An exotic atom with two π⁻ and two μ⁻ around a charge 10

Two π⁻ and two μ⁻, with masses rounded to 4/3 and 1, move in the continuum around a fixed point charge, with Coulomb forces alone: H = Σ (pᵢ²/(2mᵢ) − 10/rᵢ) + Σ 1/rᵢⱼ. The π⁻ are bosons. The μ⁻ are spin-½ fermions. Bound the lowest energy E.

Final and intermediate bounds are rounded outwards (lower ones down, upper ones up). Gaps come from the printed bounds.

1. No repulsion. The 1s orbitals have exponents 40/3 and 10 and energies −200/3 and −50, so E ≥ −2·(200/3) − 2·50 = −700/3 ≥ −233.34.

2. Pair projections. By Cauchy–Schwarz, 1/rᵢⱼ is at least 1/⟨rᵢⱼ⟩ times the projector on both being in 1s. For 1s exponents a and b, ⟨r⟩ = 3/(2a) + 3/(2b) − (3a² + 7ab + 3b²)/(2(a + b)³). With lengths in units of 1/10:
π⁻π⁻: ⟨r⟩ = 35/(16·(4/3)) ≤ 1.641, and 10/1.641 ≥ 6.093
π⁻μ⁻: ⟨r⟩ = 3/(8/3) + 3/2 − (3·(4/3)² + 7·(4/3) + 3·1²)/(2·(7/3)³) ≤ 1.930, and 10/1.930 ≥ 5.181
μ⁻μ⁻: ⟨r⟩ = 35/16 ≤ 2.188, and 10/2.188 ≥ 4.570
Leaving 1s costs at least 50 for π⁻ and 37.5 for μ⁻. The projectors commute, so it's enough to list the extra energy by how many of each species stay in 1s:
(2, 2): 6.093 + 4·5.181 + 4.570 = 31.387
(2, 1): 37.5 + 6.093 + 2·5.181 = 53.955
(1, 2): 50 + 2·5.181 + 4.570 = 64.932
In all other cases the excitations alone cost more than the first row. The least is at (2, 2), so E ≥ −700/3 + 31.387 ≥ −201.95.

3. A trial state. The orbital e^(−ar) has ⟨p²⟩ = a² and ⟨1/r⟩ = a, and repels e^(−br) by ab(a² + 3ab + b²)/(a + b)³. Use e^(−12.4r) for π⁻ and e^(−9r) for μ⁻, with opposite spins for the two μ⁻.
π⁻: 12.4²/(8/3) − 10·12.4 = −66.34
μ⁻: 9²/2 − 10·9 = −49.5
π⁻π⁻: ⟨1/r⟩ = 5·12.4/8 = 7.75
π⁻μ⁻: ⟨1/r⟩ = 12.4·9·(12.4² + 3·12.4·9 + 9²)/21.4³ ≤ 6.486
μ⁻μ⁻: ⟨1/r⟩ = 5·9/8 = 5.625
E ≤ −2·66.34 − 2·49.5 + 7.75 + 4·6.486 + 5.625 ≤ −192.36.

Result: −201.95 ≤ E ≤ −192.36. The gap is 23.4% of the trial energy's rise above step 1, 40.98. The trial orbitals correspond to charges of about 9.30 for π⁻ and 9.00 for μ⁻. Each particle outside 1s adds at least 22.5 in step 2, where (2, 1) is the cheapest of all cases, so their mean number in the ground state is at most 9.59/22.5 ≤ 0.43.

Second case. Two π⁻ and two μ⁻, with masses rounded to 4/3 and 1, move in the continuum around a fixed point charge, with Coulomb forces alone: H = Σ (pᵢ²/(2mᵢ) − 12/rᵢ) + Σ 1/rᵢⱼ.

1. No repulsion. The 1s orbitals have exponents 16 and 12 and energies −96 and −72, so E ≥ −2·96 − 2·72 = −336.

2. Pair projections. With lengths in units of 1/12:
π⁻π⁻: ⟨r⟩ = 35/(16·(4/3)) ≤ 1.641, and 12/1.641 ≥ 7.312
π⁻μ⁻: ⟨r⟩ = 3/(8/3) + 3/2 − (3·(4/3)² + 7·(4/3) + 3·1²)/(2·(7/3)³) ≤ 1.930, and 12/1.930 ≥ 6.217
μ⁻μ⁻: ⟨r⟩ = 35/16 ≤ 2.188, and 12/2.188 ≥ 5.484
Leaving 1s costs at least 72 for π⁻ and 54 for μ⁻.
(2, 2): 7.312 + 4·6.217 + 5.484 = 37.664
(2, 1): 54 + 7.312 + 2·6.217 = 73.746
(1, 2): 72 + 2·6.217 + 5.484 = 89.918
In all other cases the excitations alone cost more than the first row. The least is at (2, 2), so E ≥ −336 + 37.664 ≥ −298.34.

3. A trial state. Use e^(−15r) for π⁻ and e^(−11r) for μ⁻, with opposite spins for the two μ⁻.
π⁻: 15²/(8/3) − 12·15 ≤ −95.62
μ⁻: 11²/2 − 12·11 = −71.5
π⁻π⁻: ⟨1/r⟩ = 5·15/8 = 9.375
π⁻μ⁻: ⟨1/r⟩ = 15·11·(15² + 3·15·11 + 11²)/26³ ≤ 7.896
μ⁻μ⁻: ⟨1/r⟩ = 5·11/8 = 6.875
E ≤ −2·95.62 − 2·71.5 + 9.375 + 4·7.896 + 6.875 ≤ −286.40.

Result: −298.34 ≤ E ≤ −286.40. The gap is 24.1% of the trial energy's rise above step 1, 49.6. The trial orbitals correspond to charges of about 11.3 for π⁻ and 11.0 for μ⁻. Each particle outside 1s adds at least 36.0 in step 2, where (2, 1) is the cheapest of all cases, so their mean number in the ground state is at most 11.94/36.0 ≤ 0.34.

Third case. Three π⁻ and one μ⁻, with masses rounded to 4/3 and 1, move in the continuum around a fixed point charge, with Coulomb forces alone: H = Σ (pᵢ²/(2mᵢ) − 4/rᵢ) + Σ 1/rᵢⱼ.

1. No repulsion. The 1s orbitals have exponents 16/3 and 4 and energies −32/3 and −8, so E ≥ −3·(32/3) − 8 = −40.

2. Pair projections. With lengths in units of 1/4:
π⁻π⁻: ⟨r⟩ = 35/(16·(4/3)) ≤ 1.641, and 4/1.641 ≥ 2.437
π⁻μ⁻: ⟨r⟩ = 3/(8/3) + 3/2 − (3·(4/3)² + 7·(4/3) + 3·1²)/(2·(7/3)³) ≤ 1.930, and 4/1.930 ≥ 2.072
Leaving 1s costs at least 8 for π⁻ and 6 for μ⁻.
(3, 1): 3·2.437 + 3·2.072 = 13.527
(3, 0): 6 + 3·2.437 = 13.311
(2, 1): 8 + 2.437 + 2·2.072 = 14.581
In all other cases the excitations alone cost more than the first row. The least is at (3, 0), so E ≥ −40 + 13.311 ≥ −26.69.

3. A trial state. Use e^(−4.3r) for π⁻ and e^(−2r) for μ⁻.
π⁻: 4.3²/(8/3) − 4·4.3 ≤ −10.26
μ⁻: 2²/2 − 4·2 = −6
π⁻π⁻: ⟨1/r⟩ = 5·4.3/8 ≤ 2.688
π⁻μ⁻: ⟨1/r⟩ = 4.3·2·(4.3² + 3·4.3·2 + 2²)/6.3³ ≤ 1.661
E ≤ −3·10.26 − 6 + 3·2.688 + 3·1.661 ≤ −23.73.

Result: −26.69 ≤ E ≤ −23.73. The gap is 18.2% of the trial energy's rise above step 1, 16.27. The trial orbitals correspond to charges of about 3.23 for π⁻ and 2.00 for μ⁻. Step 2 is limited by the escape of one μ⁻ from 1s, which saves 0.216 against (3, 1).

Fourth case. Three π⁻ and one μ⁻, with masses rounded to 4/3 and 1, move in the continuum around a fixed point charge, with Coulomb forces alone: H = Σ (pᵢ²/(2mᵢ) − 12/rᵢ) + Σ 1/rᵢⱼ.

1. No repulsion. The 1s orbitals have exponents 16 and 12 and energies −96 and −72, so E ≥ −3·96 − 72 = −360.

2. Pair projections. With lengths in units of 1/12:
π⁻π⁻: ⟨r⟩ = 35/(16·(4/3)) ≤ 1.641, and 12/1.641 ≥ 7.312
π⁻μ⁻: ⟨r⟩ = 3/(8/3) + 3/2 − (3·(4/3)² + 7·(4/3) + 3·1²)/(2·(7/3)³) ≤ 1.930, and 12/1.930 ≥ 6.217
Leaving 1s costs at least 72 for π⁻ and 54 for μ⁻.
(3, 1): 3·7.312 + 3·6.217 = 40.587
(3, 0): 54 + 3·7.312 = 75.936
(2, 1): 72 + 7.312 + 2·6.217 = 91.746
In all other cases the excitations alone cost more than the first row. The least is at (3, 1), so E ≥ −360 + 40.587 ≥ −319.42.

3. A trial state. Use e^(−15r) for π⁻ and e^(−11r) for μ⁻.
π⁻: 15²/(8/3) − 12·15 ≤ −95.62
μ⁻: 11²/2 − 12·11 = −71.5
π⁻π⁻: ⟨1/r⟩ = 5·15/8 = 9.375
π⁻μ⁻: ⟨1/r⟩ = 15·11·(15² + 3·15·11 + 11²)/26³ ≤ 7.896
E ≤ −3·95.62 − 71.5 + 3·9.375 + 3·7.896 ≤ −306.54.

Result: −319.42 ≤ E ≤ −306.54. The gap is 24.1% of the trial energy's rise above step 1, 53.46. The trial orbitals correspond to charges of about 11.3 for π⁻ and 11.0 for μ⁻. Each particle outside 1s adds at least 35.3 in step 2, where (3, 0) is the cheapest of all cases, so their mean number in the ground state is at most 12.88/35.3 ≤ 0.37.